An electron and a repulsive charge in a hard sphere with a magnetic field

In atomic units and without spin, H = ½(p + A)² + 1/r, with A = (−y, x, 0), in the continuum ball r < 2, with ψ = 0 at its wall. Enclose E, the lowest level with L_z = −2 and even parity in z. Levels are counted within that sector.

Bounds are rounded outwards (lower ones and floors down, upper ones up). Gaps come from the printed numbers.

Split off U = 0.5(x² + y²), which is at least 0 in the ball. The rest, including L_z, separates, and local energies bound its first levels:
level | orbital | at least
1 | 3d | 2.961
2 | 5g | 7.087
3 | 4d | 9.351

Try f = r²(2 − r)Y(2, −2), where Y(ℓ, m) are normalized spherical harmonics with Condon–Shortley signs.
  (x² + y²)Y(2, −2) = r²[(6/7)Y(2, −2) − (2√3/21)Y(4, −2)], and ⟨r²⟩ = 112/55.
With ⟨½p²⟩ = 9/2 and ⟨1/r⟩ = 3/4, E ≤ 4.5 + 0.75 − 2 + 48/55 ≤ 4.123, and the variance is 8.857. Temple's bound E ≥ ⟨H⟩ − variance/(ρ − ⟨H⟩) needs a floor ρ under level 2 but above ⟨H⟩, and 7.087 is one.

To raise it, replace U by sU, so that every level rises with s. A floor ρ for one level then stays valid at larger s. There, each negative root of (H − ρ)v = μ(H − ρ)²v in a basis gives a floor ρ + 1/μ for one of the levels below (Lehmann). With 56 polynomials, and each s chosen beforehand from their Ritz values:
s | floor used | new floors, from level 1 | seconds, given the matrices
1 | 9.351 for level 3 | 3.713, 7.708 | 0.002
With ρ = 7.708 as the floor for level 2, the single function f gives E ≥ 4.1227 − 8.857/3.585 ≥ 1.6. Three orthogonal functions, each normalized, do better:
function | row of H | row of H² | coefficient
r²(2 − r)Y(2, −2) | 4.1227, 1.7633, −0.1788 | 25.8542, 51.8196, −2.6334 | 50
r²(2 − r)(r − 7/5)Y(2, −2) | 1.7633, 11.7379, −0.1109 | 51.8196, 244.4929, −3.4717 | −11
r⁴(2 − r)Y(4, −2) | −0.1788, −0.1109, 9.1510 | −2.6334, −3.4717, 138.7976 | 1
That mixture has ⟨H⟩ ≈ 9781.1167/2622 ≈ 3.7304, ⟨H²⟩ ≈ 37169.4159/2622 ≈ 14.1760 and variance 0.260, so 3.665 ≤ E ≤ 3.731.

Lehmann's lower bound is Temple's for the best mixture. Here it and Ritz's upper bound use polynomials in r, x, y and z that vanish at the wall, and Δ ≈ 4.00 is the distance to level 2.
degree | functions | Lehmann from 7.087 | Lehmann from 7.708 | Ritz | gap/Δ | seconds, given the matrices
3 | 1 | 1.1 | 1.6 | 4.2 | 0.65 | 0.002
4 | 2 | 3.660 | 3.672 | 3.735 | 0.016 | 0.003
5 | 4 | 3.675 | 3.683 | 3.720 | 0.0093 | 0.003
6 | 6 | 3.71254 | 3.71270 | 3.71306 | 9.0e-5 | 0.003
7 | 9 | 3.71259 | 3.71272 | 3.71305 | 8.3e-5 | 0.003
9 | 16 | 3.7130114 | 3.7130118 | 3.7130130 | 3.0e-7 | 0.003

The best function has ⟨x² + y²⟩ ≈ 1.46 (f has 1.75), and its largest weights are 0.9985 on Y(2, −2), 0.0014 on Y(4, −2) and 9.7e-7 on Y(6, −2) (uncertified).

Scaling the applied field:
factor | steps in s | level 2's floor before | after | lower | upper
0.1 | 0 | 8.887 | 8.887 | 4.76947 | 4.76948
0.3 | 0 | 8.487 | 8.487 | 4.43099 | 4.43100
0.7 | 0 | 7.687 | 7.687 | 3.93477 | 3.93478
1 | 1 | 7.087 | 7.708 | 3.71301 | 3.71302
1.3 | 1 | 6.487 | 7.522 | 3.60872 | 3.60873